A correlation in the Ising ferromagnet on the diamond lattice

The infinite diamond lattice has sites A and B in each cell (x,y,z). The bonds are A–B, A–B(−1,0,0), A–B(0,−1,0), A–B(0,0,−1) and their translates, where a bare letter means cell 0. Each site has a spin + or −, and δᵢⱼ is 1 for equal spins and 0 otherwise. The Boltzmann weight has a factor (3/2)^δᵢⱼ for each bond. Up to a shift of the energy's zero, that is H = −ΣJσᵢσⱼ with βJ = 0.203. Bound ⟨δᵢⱼ⟩ on sites A and B(−1,0,0), averaged over the lattice's symmetries, in any periodic Gibbs state.

Bounds are rounded outwards (lower ones down, upper ones up), and the gaps between them come from the printed numbers.

Averaging over lattice symmetries and reversing all spins keeps a state Gibbs. In a Gibbs state any finite set of free sites has Boltzmann probabilities given its boundary (the Dobrushin–Lanford–Ruelle equations), but the boundary's distribution is unknown. So any quantity's average lies between its least and greatest conditional mean, and terms that average to zero by symmetry may be added to it first. The tables give these conditional means, with one boundary state for each distinct row of means, and in each ⟨X⟩ is the wanted average.

Let site 0 = A be free, with the boundary 1 = B, 2 = B(−1,0,0), 3 = B(0,−1,0), 4 = B(0,0,−1). Take X = (δ₀₁ + δ₀₂ + δ₀₃ + δ₀₄)/4.
boundary | odds +:− | X
++++ | 81:16 | 81/97
+++− | 9:4 | 31/52
++−− | 1:1 | 1/2
X is least at ++−−, so ⟨X⟩ ≥ 1/2. X is greatest at ++++, so ⟨X⟩ ≤ 81/97.

Let sites 0 = B(−1,0,0) and 1 = A be free, with the boundary 2 = A(−1,0,0), 3 = A(−1,1,0), 4 = A(−1,0,1), 5 = B, 6 = B(0,−1,0), 7 = B(0,0,−1). Take X = δ₀₁ and Y = (δ₀₂ + δ₀₃ + δ₀₄ + δ₁₅ + δ₁₆ + δ₁₇)/6. By symmetry ⟨X⟩ = ⟨Y⟩.
boundary | odds ++:+−:−+:−− | X | Y | X − (2/5)(X − Y) | X + (3/4)(X − Y)
++++++ | 729:144:144:64 | 0.7336 | 0.8076 | 0.763 | 0.678
+++++− | 81:36:16:16 | 97/149 | 199/298 | 0.658 | 0.638
++++−− | 81:81:16:36 | 117/214 | 0.6363 | 0.583 | 0.480
+++−−− | 324:729:64:324 | 0.450 | 0.731 | 0.562 | 0.239
++−++− | 9:4:4:4 | 13/21 | 34/63 | 0.587 | 19/28
++−+−− | 9:9:4:9 | 18/31 | 49/93 | 52/93 | 0.621
X − (2/5)(X − Y) is least at ++−+−−, so ⟨X⟩ ≥ 52/93. X + (3/4)(X − Y) is greatest at ++−++−, so ⟨X⟩ ≤ 19/28.

Using every such identity gives a linear program for the boundary states' probabilities. Each row below adds one set of free sites, which replaces any that it contains. Gaps are relative to |⟨δᵢⱼ⟩ − 1/2|, the distance from random states, which is 0.105 at the last row's midpoint.
region added | unknowns | ⟨δᵢⱼ⟩ ≥ | ⟨δᵢⱼ⟩ ≤ | gap | time
each single site | 3 | 0.500 | 0.836 | 320% | 0.01 s
B(−1,0,0), A | 8 | 0.559 | 0.679 | 114% | 0.01 s
B(0,−1,0), A(1,−1,0), A | 44 | 0.579 | 0.639 | 57% | 0.06 s
B(0,0,−1), A(1,0,−1), A(0,1,−1), A | 104 | 0.586 | 0.639 | 50% | 0.2 s
B(0,0,−1), A(1,0,−1), B(0,−1,0), A(1,−1,0), A | 648 | 0.592 | 0.618 | 25% | 5 s
B(1,−1,−1), B(0,0,−1), A(1,0,−1), B(0,−1,0), A(1,−1,0), A | 330 | 0.592 | 0.618 | 25% | 2 s
B(0,0,−1), A(1,0,−1), B(1,0,−1), A(0,1,−1), B(0,1,−1), A, B | 978 | 0.593 | 0.617 | 23% | 26 s

In row 4, the range is [0.563, 0.700] from one region and its own symmetries alone, the same with identities between single sites and [0.586, 0.639] with those between pairs. With the weight (3/2)^(δᵢⱼ) changed to w^(δᵢⱼ), row 4 gives [0.532, 0.535] at w = 8/7, [0.552, 0.562] at w = 5/4, [0.622, 0.816] at w = 2 and [0.650, 0.966] at w = 3.